An off-centre donor in a parabolic dot and a magnetic field

The confinement has ω_x = 2, ω_y = 2 and ω_z = 0.5, and B = 1 lies along z. In effective atomic units and without spin, H = ½(p + A)² + 2(x − 1)² + 2y² + 0.125z² − 1/r, with A = (−½y, ½x, 0). Enclose E, the lowest level with even parity under z → −z, in the 3D continuum.

Bounds, including intermediate ones, are rounded outwards (lower ones down, upper ones up). Gaps and percentages come from the printed numbers.

Expanded, H = H₀ − 1/r with H₀ = ½p² + 2.125ρ² + 0.125z² − 4x + ½L_z + 2, where ρ² = x² + y². Its normal modes have Ω⁴ − 9Ω² + 16 = 0, or Ω = 1.562 and 2.562; Ω = 0.5 along z. So its spectrum in the sector starts at E₀ ≈ 2.312.

By the diamagnetic inequality, 0.265(p + A)² − 1/r ≥ −0.5/0.53. The rest of H is at least 1.5625, so E ≥ 0.6191. Giving 0.24p² to the attraction puts its level n = 1 at −0.5/0.48. Then H₀ − 0.24p² has Ω⁴ − 4.92Ω² + 3.8416 = 0, or Ω = 0.98661 and 1.9866; Ω = 0.36056 along z; and a classical minimum of −6/49, so it's at least 1.5444. Together, E ≥ 0.5027. From above, the trial function e^(−λr) with nℓ, m = 1s, 0 has ⟨H⟩ = 0.5λ² − λ + 2 + 4.375/λ², and λ = 2 gives E ≤ 3.0938.

To prove E ≥ ε, show that H − ε has no negative eigenvalue. For a share t of the kinetic energy, write H − ε = [t(p² + λ²)/2 − 1/r] + W. The bracket is diagonal in the Sturmians, which are Coulomb functions with the common exponent λ and ⟨1/r⟩ = 1. Its entries are tλn − 1, with n = radial nodes + ℓ + 1, so only the first few are negative. If W ≥ 0, then W ≥ WP(PWP)⁻¹PW for any projector P (Aronszajn), and with P on a few Sturmians that leaves a finite matrix. For one function φ, with w = ⟨s, Wφ⟩ on each Sturmian s, the determinant changes sign, so that one negative eigenvalue is lifted, if ⟨φ, Wφ⟩ + Σw²/(tλn − 1) < 0. Sturmians left out of a table have w = 0.

Take t = 0.202, λ = 3 and ε = 1.09. Then H₀ − 0.101p² has Ω⁴ − 7.283Ω² + 9.869 = 0, or Ω = 1.3416 and 2.3416; Ω = 0.44665 along z; and a classical minimum of −0.032150, so it's at least 2.0327. That is at least ε + tλ²/2 = 1.999, so W ≥ 0. For the single Sturmian φ with nℓ, m = 1s, 0, which L_z annihilates,
  Wφ = [2.394/r − 3.59 + 2.125ρ² + 0.125z² − 4x]φ.
The table has each operator's element between s and φ at λ = 1. By scaling, w is their sum with the weights −3.59/3 ≈ −1.19667, 2.125/3³ ≈ 0.0787037, 0.125/3³ ≈ 0.00462963 and −4/3² ≈ −0.444444, plus 2.394 for s = φ.
s (nℓ, m) | overlap | ρ² | z² | x | w | tλn − 1 | w²/(tλn − 1)
1s, 0 | 1 | 2 | 1 | 0 | 1.3594 | −0.394 | −4.6903
2s, 0 | −√2/2 | −3√2 | −3√2/2 | 0 | 0.50244 | 0.212 | 1.1908
2p, 1 | 0 | 0 | 0 | −1 | 0.44444 | 0.212 | 0.93173
2p, −1 | 0 | 0 | 0 | 1 | −0.44444 | 0.212 | 0.93173
3s, 0 | 0 | 2√3 | √3 | 0 | 0.28066 | 0.818 | 0.096296
3p, 1 | 0 | 0 | 0 | 1/2 | −0.22222 | 0.818 | 0.060369
3p, −1 | 0 | 0 | 0 | −1/2 | 0.22222 | 0.818 | 0.060369
3d, 0 | 0 | −√6 | √6 | 0 | −0.18144 | 0.818 | 0.040245
4s, 0 | 0 | −1 | −1/2 | 0 | −0.081019 | 1.424 | 0.00461
4d, 0 | 0 | 1 | −1 | 0 | 0.074074 | 1.424 | 0.00385
The last column and ⟨φ, Wφ⟩ = 1.3594 add up to −0.011 < 0. That lifts the bracket's only negative entry, so E ≥ 1.09.

Now P takes all Sturmians with n ≤ N. The upper bound is Rayleigh–Ritz's in the same shells, with its own λ, and both are checked in interval arithmetic.
N | functions | λ | t | lower | upper | gap/binding | seconds, given λ
1 | 1 | 2.7 | 0.232 | 1.11 | 3.1 | 2.2 | 0.02
2 | 4 | 2.7 | 0.201 | 1.29 | 1.91 | 0.68 | 0.02
3 | 10 | 3 | 0.163 | 1.346 | 1.60 | 0.28 | 0.02
5 | 35 | 3 | 0.1576 | 1.3886 | 1.430 | 0.045 | 0.05
7 | 84 | 4 | 0.0983 | 1.3945 | 1.4014 | 0.0075 | 0.08
10 | 220 | 4 | 0.09816 | 1.396142 | 1.39645 | 3.4e-4 | 0.6
14 | 560 | 5 | 0.06628 | 1.396222 | 1.396236 | 1.5e-5 | 7
With E₀ ≈ 2.3115528, the binding energy obeys 0.915316 ≤ E₀ − E ≤ 0.915331, and relative gaps use its lower end. The earlier lower bounds fall short of the best upper one by 85% (diamagnetic inequality), 97.6% (shared kinetic energy) and 33% (one-function projection). For a host like InAs (mass 0.023, permittivity 15) the energy unit is 2.78 meV, so this level lies about 2.54 meV below E₀ at 0.553 T.

Keeping only the lowest angular momenta, at N = 10 and the same λ, with t searched afresh:
max ℓ | its weight in ψ at N = 14 (uncertified) | lower | upper
0 | 0.5281 | 1.00 | 3.0
1 | 0.3483 | 1.322 | 1.79
2 | 0.0853 | 1.378 | 1.53
3 | 0.0278 | 1.3914 | 1.441
4 | 0.0075 | 1.3950 | 1.411

The best Ritz function's moments (uncertified), with the first trial's in brackets, are ⟨1/r⟩ ≈ 1.07 (2.00), ⟨x²⟩ ≈ 0.915 (0.250), ⟨y²⟩ ≈ 0.218 (0.250), ⟨z²⟩ ≈ 0.578 (0.250), ⟨x⟩ ≈ 0.811 (0) and ⟨L_z⟩ ≈ −0.332 (0).

Other levels, bounded the same way:
sector | level | lower | upper | level − E ≥ | ≤
odd in z | 1 | 2.23623 | 2.23663 | 0.83999 | 0.84041

The sector's lowest level of H + gx is concave in g, and its slope is the mean ⟨x⟩. So the chords between lower bounds at ±g and E ≤ 1.396236 enclose that mean.
g | lower at g | lower at −g | mean ≥ | ≤
1 | 2.070433 | 0.438645 | 0.67 | 0.96
0.1 | 1.475894 | 1.313661 | 0.796 | 0.826
0.01 | 1.404316 | 1.388076 | 0.8080 | 0.8160